The spin of six strongly repelling electrons on a seven-site cluster with 17 bonds

The seven sites have one orbital each, and the 17 bonds are 1–2–3–4, 5–6, 1–3, 1–4, 1–5, 1–6, 1–7, 2–4, 2–5, 2–6, 2–7, 3–5, 3–6, 3–7 and 5–7. The Hamiltonian is H = −t Σ hᵢⱼ + U Σ nᵢ↑nᵢ↓, where hᵢⱼ = Σσ (c†ᵢσ cⱼσ + h.c.) hops along a bond. Here t = 1, so energies are in units of t.

This finite Hubbard model holds six electrons, and E(S) is its lowest energy with total spin S. Which spin does the ground state have at large U, and from which U on can that be proved?

Each U that suffices for the proof is rounded up, as are bounds marked ≤. Ratios come from the printed numbers.

The one-electron levels are −5.04355, −0.42259, 0, 1 (twice), 1.29896 and 2.16719. The fully polarized state fills the lowest six, for an energy of −2.1672 at any U. There is one hole, and the product of the matrix elements −t is negative around the loop through sites 1, 2 and 3, so Nagaoka's sign condition fails. Let T be the hopping, P project on states with no doubly occupied site, and Q = 1 − P. At U = ∞ only PTP is left.

S | multiplets in P | in Q | lowest of T | lowest of PTP
0 | 35 | 455 | −10.9323 | −2.73371
1 | 63 | 525 | −9.9323 | −2.82367
2 | 35 | 105 | −8.5097 | −2.70376
3 | 7 | 0 | −2.1672 | −2.16719

The triplet wins at U = ∞, and since that state feels no repulsion, its energy E* ≈ −2.82367 is an upper bound at every U. For another spin, let γ be the height of PTP above E*, and κ the depth of T below E*, so that Q(H − E*)Q ≥ U − κ. With B = QTP, the Schur complement shows that this spin lies above E* once U > κ + ‖B(PTP − E*)⁻¹B†‖, and more crudely once U > κ + ‖B‖²/γ. For S = 0 the crude value is about 8.1086 + 30.22/0.08996. Keeping all of QHQ gives the exact U at which the spin passes E*. Each value is rounded up and verified (0.2 s in all), and covers every larger U. S = 3 has no states in Q, and stays above E*.

S | κ | γ | ‖B‖² | U that suffices: crude | with the resolvent | with all of QHQ
0 | 8.1086 | 0.08996 | 30.22 | 345 | 320 | 311
2 | 5.6860 | 0.11991 | 20.00 | 173 | 154 | 148

So the ground state is a triplet for every U ≥ 311. The crude test asks for 1.11 times that, and the resolvent for 1.03 times. The triplet's own energy is lower at finite U, and an upper bound found at one U holds for all smaller U. Using it in place of E* extends the proof a step at a time.

from U | E(1) ≤ | first other spin to reach it | proved down to U
311 | −2.9044 | 0 | 164
164 | −2.9764 | 0 | 115
115 | −3.0409 | 0 | 90.2
90.2 | −3.1000 | 0 | 75.5
75.5 | −3.1531 | 0 | 65.8
65.8 | −3.2008 | 0 | 58.9
58.9 | −3.2442 | 0 | 53.8
53.8 | −3.2831 | 0 | 49.9

Together these prove S = 1 for all U ≥ 49.9, where we stop. Uncertified values of E(S) − E*, for the spins that depend on U, are:

U | S = 0 | S = 1 | S = 2
10 | −2.213 | −2.130 | −1.618
20 | −1.208 | −1.178 | −0.793
50 | −0.458 | −0.494 | −0.247
100 | −0.187 | −0.250 | −0.061
200 | −0.049 | −0.125 | 0.034
500 | 0.034 | −0.050 | 0.086
1000 | 0.062 | −0.025 | 0.103

Other electron numbers N < 7 go the same way.

N | E* | other S | κ | γ | ‖B‖² | U with the resolvent | with all of QHQ
2 | −8.2577 (S = 0) | 1 | −2.7916 | 2.7916 | 0.00 | 0 | 0
3 | −8.0214 (S = 1/2) | 3/2 | −2.5553 | 2.5553 | 0.00 | 0 | 0
4 | −7.0370 (S = 1) | 0 | 3.8953 | 0.1502 | 26.56 | 163 | 154
4 | the same | 2 | −2.5709 | 2.5709 | 0.00 | 0 | 0
5 | −4.9543 (S = 1/2) | 3/2 | 4.5554 | 0.0345 | 24.00 | 640 | 633
5 | the same | 5/2 | −1.4882 | 1.4882 | 0.00 | 0 | 0